Anticommuting sets for a compass model in a field on an infinite decorated chain of four sites per cell

Each site has a spin ½ with Pauli matrices X, Y, Z, and a string is a product of these. H is the sum of h over all shifts of the site numbers by multiples of 4. Enclose the ground-state energy per cell, e₀, for
  (a) h = −3Z₁Z₂ − 3X₁X₃ − 4X₂X₆ − 4Y₃Y₄ − Z₃Z₈ − X₄X₈ − Z₁ − Z₂ − Z₃ − Z₄
  (b) h = −2Z₁Z₂ − 2X₁X₃ − 2X₂X₆ − 2Y₃Y₄ − 2Z₃Z₈ − 2X₄X₈ − Y₁ − Y₂ − Y₃ − Y₄

Bounds are rounded outwards (lower ones down, upper ones up). Percentages come from the rounded numbers as printed.

(a) Giving each term its own lowest eigenvalue, e₀ ≥ −20. After averaging the state over shifts, a string and its shifts have the same mean. These terms anticommute:
  Z₁Z₂ with X₁X₃, X₂X₆
  X₁X₃ with Y₃Y₄, Z₃Z₈, Z₁, Z₃
  X₂X₆ with Z₂, Z₅Z₆, Z₆
  Y₃Y₄ with Z₃Z₈, X₄X₈, Z₃, Z₄
  Z₃Z₈ with X₄X₈, Y₇Y₈, X₈X₁₂
  X₄X₈ with Z₄, Y₇Y₈, Z₈
A sum Σ aP of mutually anticommuting strings squares to Σ a², so it is at least −√(Σ a²). Splitting the terms into such groups,
  −3Z₁Z₂ − 4X₂X₆ ≥ −√(9 + 16) = −5
  −3X₁X₃ − Z₃ − 4Y₃Y₄ ≥ −√(9 + 1 + 16) = −√26
  −X₄X₈ − Z₃Z₈ ≥ −√(1 + 1) = −√2
  −Z₁ − Z₂ − Z₄ ≥ −3 (term by term)
and e₀ ≥ −8 − √2 − √26 ≥ −14.5133.

Putting a = ⟨P⟩ gives Σ⟨P⟩² ≤ 1 on any such set. These inequalities can be added with weights, even where the sets overlap. The weighted sets
  2 × {X₁X₃, Z₁}
  3 × {X₁X₃, Y₃Y₄, Z₃}
  6 × {Z₁Z₂, X₂X₆}
  2 × {X₂X₆, Z₂}
  3 × {Y₃Y₄, X₄X₈, Z₄}
  3 × {X₁X₃, Y₃Y₄, Z₃Z₈}
add up to 6⟨Z₁Z₂⟩² + 8⟨X₁X₃⟩² + 8⟨X₂X₆⟩² + 9⟨Y₃Y₄⟩² + 3⟨Z₃Z₈⟩² + 3⟨X₄X₈⟩² + 2⟨Z₁⟩² + 2⟨Z₂⟩² + 3⟨Z₃⟩² + 3⟨Z₄⟩² ≤ 19. By Cauchy–Schwarz, with each squared coupling divided by its coefficient in that sum,
  ⟨h⟩² ≤ 19·(9/6 + 9/8 + 16/8 + 16/9 + 1/3 + 1/3 + 1/2 + 1/2 + 1/3 + 1/3) = 11951/72,
so e₀ ≥ −12.8836.

For an upper bound, take these blocks side by side (unnormalized, with Z = 1 on ↑), repeated every four sites:
  7|↑↑↑⟩ − 2|↑↑↓⟩ − |↑↓↑⟩ − 3|↑↓↓⟩ − |↓↑↑⟩ + 2|↓↓↑⟩ on sites 1, 3 and 4, with ⟨Z₁⟩ = 29/34, ⟨Z₃⟩ = 10/17, ⟨X₄⟩ = −11/34, ⟨Z₄⟩ = 21/34, ⟨X₁X₃⟩ = 15/34, ⟨Y₃Y₄⟩ = 23/34
  3|↑⟩ + 2|↓⟩ on site 2, with ⟨X₂⟩ = 12/13, ⟨Z₂⟩ = 5/13
A term's mean is the product of its parts' means in the blocks. This gives ⟨h⟩ = −3·(29/34)·(5/13) − 3·(15/34) − 4·(12/13)·(12/13) − 4·(23/34) − (10/17)·(21/34) − (−11/34)·(−11/34) − 29/34 − 5/13 − 10/17 − 21/34 ≤ −11.3332.

Hence −12.8836 ≤ e₀ ≤ −11.3332, a gap of 14% of the trial energy's depth below the spectrum's mean (at 0). A ring of 12 sites gives −11.896 (uncertified).

(b) Term by term, e₀ ≥ −16. These terms anticommute:
  Z₁Z₂ with X₁X₃, X₂X₆, Y₁, Y₂
  X₁X₃ with Y₃Y₄, Z₃Z₈, Y₁, Y₃
  X₂X₆ with Y₂, Z₅Z₆, Y₆
  Y₃Y₄ with Z₃Z₈, X₄X₈
  Z₃Z₈ with X₄X₈, Y₃, Y₇Y₈, X₈X₁₂, Y₈
  X₄X₈ with Y₄, Y₇Y₈, Y₈
Grouping the terms,
  −2Z₁Z₂ − Y₂ − 2X₂X₆ ≥ −√(4 + 1 + 4) = −3
  −2X₁X₃ − Y₃ ≥ −√(4 + 1) = −√5
  −2Y₃Y₄ − 2X₄X₈ − 2Z₃Z₈ ≥ −√(4 + 4 + 4) = −2√3
  −Y₁ − Y₄ ≥ −2 (term by term)
and e₀ ≥ −5 − 2√3 − √5 ≥ −10.7002.

The weighted sets
  2 × {Z₁Z₂, X₁X₃, Y₁}
  4 × {Z₁Z₂, X₂X₆, Y₂}
  1 × {X₁X₃, Y₃Y₄, Z₃Z₈}
  2 × {X₁X₃, Z₃Z₈, Y₃}
  3 × {Y₃Y₄, Z₃Z₈, X₄X₈}
  2 × {Z₃Z₈, X₄X₈, Y₈}
add up to 6⟨Z₁Z₂⟩² + 5⟨X₁X₃⟩² + 4⟨X₂X₆⟩² + 4⟨Y₃Y₄⟩² + 8⟨Z₃Z₈⟩² + 5⟨X₄X₈⟩² + 2⟨Y₁⟩² + 4⟨Y₂⟩² + 2⟨Y₃⟩² + 2⟨Y₄⟩² ≤ 14. By Cauchy–Schwarz,
  ⟨h⟩² ≤ 14·(4/6 + 4/5 + 4/4 + 4/4 + 4/8 + 4/5 + 1/2 + 1/4 + 1/2 + 1/2) = 2737/30,
so e₀ ≥ −9.5517.

For an upper bound, take these blocks side by side, repeated every four sites:
  −2i|↑↑↑⟩ + (1 − i)|↑↑↓⟩ + 4|↑↓↑⟩ + (4 + 4i)|↑↓↓⟩ + 7|↓↑↑⟩ + (4 + 4i)|↓↑↓⟩ + 4i|↓↓↑⟩ + (−4 + 4i)|↓↓↓⟩ on sites 1, 3 and 8, with ⟨Y₁⟩ = 140/183, ⟨Z₁⟩ = −25/61, ⟨Y₃⟩ = 152/183, ⟨X₈⟩ = ⟨Y₈⟩ = 124/183, ⟨X₁X₃⟩ = 88/183, ⟨Z₃Z₈⟩ = 17/61
  (4 − i)|↑⟩ + 5|↓⟩ on site 2, with ⟨X₂⟩ = 20/21, ⟨Y₂⟩ = 5/21, ⟨Z₂⟩ = −4/21
This gives ⟨h⟩ = −2·(−25/61)·(−4/21) − 2·(88/183) − 2·(20/21)·(20/21) − 2·(152/183)·(124/183) − 2·(17/61) − 2·(124/183)·(124/183) − 140/183 − 5/21 − 152/183 − 124/183 ≤ −8.0445.

Hence −9.5517 ≤ e₀ ≤ −8.0445, a gap of 19% of the trial energy's depth below the spectrum's mean (at 0). A ring of 12 sites gives −8.775.